The monomer–dimer gas on the hyperoctagon lattice with two types of bond

The infinite hyperoctagon lattice has sites A, B, C and D in each cell (r₁,r₂,r₃). With a bare letter meaning cell 0, the bonds of type 1 are the translates of A–C(1,0,0), A–D(0,0,−1), B–C and B–D; those of type 2 are the translates of A–B and C–D(0,1,0). Dimers cover bonds, no two sharing a site, with activity 2z on type 1 and z on type 2, where z = 1. Bound the pressure p = lim (ln Z)/N per site.

Bounds are rounded outwards (lower ones down, upper ones up), and the gaps between them come from the printed numbers.

By Heilmann–Lieb the matching polynomial's roots are real, with squares x ≤ 4×4 = 16, as a path continues along bonds of total weight at most 4. So p is the mean of g(x) = ½ ln(1 + x), whose derivatives alternate in sign. By Godsil, ⟨xᵏ⟩ counts closed walks of length 2k on the tree of self-avoiding paths, each outward step weighted by its activity over z.

From any site, the paths of 1, 2, … steps weigh 5, 16, 52, 168, 544, and the closed walks of 2, 4, … steps 5, 5² + 2×2×3 + 4 = 41, 5³ + 2×5×16 + 2×2×3² + 4² + 52 = 389, then 3969 and 42325.
With six rings of 10 bonds per cell, of total weight 768, the mean first departs from that on the tree of all non-reversing paths at k = 10: 8064018601 − 20×768/4 = 8064014761.

For k = 0, 1, …, the moments mₖ = ⟨xᵏ⟩ begin 1, 5, 41, 389, 3969, 42325, 465065, 5222453. The means of (16 − x)xᵏ begin 11, 39, 267, 2255, 21179, 212135.

A Gauss, Radau or Lobatto rule replaces the spectrum by a few weighted nodes with the same moments up to order K, fixing none, one or both ends of x's range as nodes. The others are the roots of a polynomial that is orthogonal under the weight which vanishes at those ends. The rule integrates a Hermite interpolant of g, whose remainder has one sign, so rules with a node at 0 give lower bounds and the others upper bounds.
K = 1: Lobatto gives (11/16) g(0) + (5/16) g(16), so p ≥ 0.442.
   Gauss gives g(5), so p ≤ 0.896.
K = 2: Radau gives (16/41) g(0) + (25/41) g(41/5), so p ≥ 0.676.
   Radau gives (121/137) g(39/11) + (16/137) g(16) ≈ 0.66865 + 0.16544, so p ≤ 0.835.
K = 3: Lobatto gives (59/178) g(0) + 0.6223 g(89/13) + (11/238) g(16) ≈ 0 + 0.641 + 0.065, so p ≥ 0.706.
   Gauss, from the roots of 2x² − 23x + 33, gives 0.5921 g((23 − √265)/4) + 0.4079 g((23 + √265)/4) ≈ 0.292 + 0.486, so p ≤ 0.778.
K = 4: Radau, from the roots of 33x² − 487x + 1426, gives (172/713) g(0) + 0.4687 g(4.027) + 0.2901 g(10.73) ≈ 0 + 0.378 + 0.357, so p ≥ 0.735.
   Radau, from the roots of 177x² − 1799x + 2082, gives 0.5286 g(1.332) + 0.4529 g(8.832) + (172/9305) g(16) ≈ 0.224 + 0.518 + 0.026, so p ≤ 0.768.
K = 5: Lobatto, from the roots of 2082x² − 27987x + 71221, gives 0.2175 g(0) + 0.4371 g(3.410) + 0.3380 g(10.03) + 0.007406 g(16) ≈ 0 + 0.324 + 0.406 + 0.010, so p ≥ 0.740.
   Gauss, from the roots of 43x³ − 775x² + 3473x − 2317, gives 0.4063 g(0.8054) + 0.37845 g(5.9231) + 0.215247 g(11.2948) ≈ 0.1200 + 0.3661 + 0.2700, so p ≤ 0.757.
K = 6: Radau, from the roots of 2317x³ − 49333x² + 298899x − 452099, gives 0.1746 g(0) + 0.35016 g(2.2764) + 0.3104983 g(7.344431) + 0.164722 g(11.6710) ≈ 0 + 0.207775 + 0.329376 + 0.209141, so p ≥ 0.7462.
   Radau, from the roots of 30979x³ − 517723x² + 2089245x − 1191469, gives 0.3734 g(0.6803) + 0.36593 g(5.2374) + 0.257723 g(10.7944) + 0.002969 g(16) ≈ 0.09689 + 0.33493 + 0.31798 + 0.00421, so p ≤ 0.7541.

Gaps are relative to the last row's midpoint, p ≈ 0.750, and some odd K are skipped.
K | p ≥ | p ≤ | gap/p
6 | 0.7462 | 0.7541 | 1.1%
7 | 0.7473 | 0.7514 | 0.55%
8 | 0.7487 | 0.7508 | 0.28%
10 | 0.74941 | 0.74997 | 0.075%
12 | 0.74958 | 0.74974 | 0.021%
14 | 0.749630 | 0.749676 | 0.0061%
15 | 0.749636 | 0.749662 | 0.0035%
These rules and 15 exact moments took 0.5 s. The Mayer series begins 5/2 − 41/4 + 389/6 − 3969/8 ≈ −439.0, with growing terms. Over a range of z, K = 8 gives:
z | p ≥ | p ≤
1/4 | 0.353251 | 0.353273
1/2 | 0.53127 | 0.53156
1 | 0.7487 | 0.7508
2 | 0.9973 | 1.0058
4 | 1.267 | 1.291
10 | 1.643 | 1.703

The covered share of the sites is ρ = ⟨zx/(1 + zx)⟩. Its derivatives in x alternate too, and the rules without the top node are Padé approximants. These are the first few.
ρ ≤ 5z/(1 + 5z) ≤ 0.8334
ρ ≥ 25z/(5 + 41z) ≥ 0.5434
ρ ≤ (10z + 33z²)/(2 + 23z + 33z²) ≤ 0.7414
ρ ≥ (165z + 1082z²)/(33 + 487z + 1426z²) ≥ 0.6408
ρ ≤ (215z + 2112z² + 2317z³)/(43 + 775z + 3473z² + 2317z³) ≤ 0.7028
K = 15 gives 0.68127 ≤ ρ ≤ 0.68149. The Bethe approximation, which ignores rings, gives p ≈ 0.749644, and that is not excluded by the bounds.